Hydrogen at the focus of a hard spheroid

Let r₁ and r₂ be the distances from z = −1.5 and z = 1.5 on the axis. An electron is kept to r₁ + r₂ < 9, with ψ = 0 on the boundary and H = −½∇² − 1/r₂, in atomic units. Enclose E, the lowest level with L_z = 0, in the 3D continuum.

Bounds are rounded outwards (lower ones down, upper ones up), as are the least and greatest ratios before they are added. Gaps come from the printed numbers.

Removing the wall gives E ≥ −1/2. The ball of radius 3 about the nucleus fits inside, so a local-energy bound in it gives E ≤ −0.4239. The ball of radius 6 contains the cavity, so a local-energy bound in it gives E ≥ −0.4993.

With ξ, η = (r₁ ± r₂)/3 and ψ = f(ξ)g(η), 2r₁r₂(H − ε)ψ/ψ = α(ξ) + β(η), where
  αf = (1 − ξ²)f″ − 2ξf′ − (4.5εξ² + 3ξ)f,
  βg = (η² − 1)g″ + 2ηg′ + (4.5εη² − 3η)g.
For positive f and g that vanish at the wall, min α + min β ≥ 0 proves E ≥ ε, and max α + max β ≤ 0 proves E ≤ ε, since (H − ε)ψ/ψ then has one sign (Barta). Put ξ = 1 + 2t in f and η = 1 − 2t in g, with derivatives in t from now on. When a quotient's numerator and denominator are expanded in t^j(1 − t)^(n − j), it is a weighted mean of the ratios of their coefficients.

At ε = −0.6:
  αf = −(t + t²)f″ − (1 + 2t)f′ − (0.3 − 4.8t − 10.8t²)f, and a finite α needs f″(1) = −(3/2)f′(1),
  f = (1 − t)(20 − 39t + 36t² − 16t³ + 3t⁴) = 20 − 59t + 75t² − 52t³ + 19t⁴ − 3t⁵,
  α = (53 − 15.3t − 87t² − 28.6t³ + 221.1t⁴ − 158.4t⁵ + 32.4t⁶)/(20 − 39t + 36t² − 16t³ + 3t⁴),
  with ratios 53/20 ≈ 2.650, 302.7/81 ≈ 3.737, 631.5/141 ≈ 4.479, 530.4/138 ≈ 3.843, 255.3/81 ≈ 3.152, 91.5/27 ≈ 3.389, 17.2/4 ≈ 4.300.
  βg = −(t − t²)g″ − (1 − 2t)g′ − (5.7 − 16.8t + 10.8t²)g,
  g = 19 − 59t + 89t² − 83t³ + 50t⁴ − 18t⁵ + 3t⁶,
  β = (−49.3 + 181.5t − 422.7t² + 809.5t³ − 1190.6t⁴ + 1191t⁵ − 733.5t⁶ + 244.8t⁷ − 32.4t⁸)/(19 − 59t + 89t² − 83t³ + 50t⁴ − 18t⁵ + 3t⁶),
  with ratios −49.3/19 ≈ −2.595, −212.9/93 ≈ −2.289, −532.6/208 ≈ −2.561, −676/276 ≈ −2.449, −582.1/235 ≈ −2.477, −338.7/131 ≈ −2.585, −118.5/47 ≈ −2.521, −24.2/10 ≈ −2.420, −1.7/1 ≈ −1.700.
Since 2.65 − 2.60 > 0, E ≥ −0.6.

At ε = −0.3:
  αf = −(t + t²)f″ − (1 + 2t)f′ − (1.65 + 0.6t − 5.4t²)f,
  f = (1 − t)(12 − 15t + 9t² − 2t³) = 12 − 27t + 24t² − 11t³ + 2t⁴,
  α = (7.2 + 2.55t − 1.05t² − 43.1t³ + 49.8t⁴ − 10.8t⁵)/(12 − 15t + 9t² − 2t³),
  with ratios 7.2/12 ≈ 0.600, 38.55/45 ≈ 0.857, 81.15/69 ≈ 1.176, 41.05/55 ≈ 0.746, 6.65/23 ≈ 0.289, 4.6/4 ≈ 1.150.
  βg = −(t − t²)g″ − (1 − 2t)g′ − (4.35 − 11.4t + 5.4t²)g,
  g = 14 − 32t + 31t² − 15t³ + 3t⁴,
  β = (−28.9 + 110.8t − 254.25t² + 363.45t³ − 291.45t⁴ + 115.2t⁵ − 16.2t⁶)/(14 − 32t + 31t² − 15t³ + 3t⁴),
  with ratios −28.9/14 ≈ −2.064, −62.6/52 ≈ −1.204, −133.75/81 ≈ −1.651, −123.55/69 ≈ −1.791, −52.1/34 ≈ −1.532, −13.75/9 ≈ −1.528, −1.35/1 ≈ −1.350.
Since 1.18 − 1.20 < 0, E ≤ −0.3.

Polynomials fitted to flatten α and β do better, and are checked exactly. Numerical solutions guide the fits and each ε. The ranges are taken at ε ≈ E, and gaps are relative to the free level's binding 1/2. Degrees 2 and 3 gave no enclosure.
degree | range of α | range of β | lower | upper | relative gap | seconds
4 | 1.0 | 0.23 | −0.76 | −0.35 | 0.82 | 0.2
6 | 0.040 | 0.0053 | −0.4821 | −0.4726 | 0.019 | 0.2
8 | 5.3e-4 | 6.3e-5 | −0.47611 | −0.47599 | 2.4e-4 | 0.2
11 | 3.1e-7 | 3.3e-8 | −0.476043393 | −0.476043329 | 1.3e-7 | 0.2
α and β approach the separation constants 2.191 and −2.191 (uncertified).

Scaling the wall and both foci together:
focus's z | lower | upper
1.05 | −0.38380 | −0.38379
1.35 | −0.45988 | −0.45987
1.5 | −0.47605 | −0.47604
2.1 | −0.49693 | −0.49692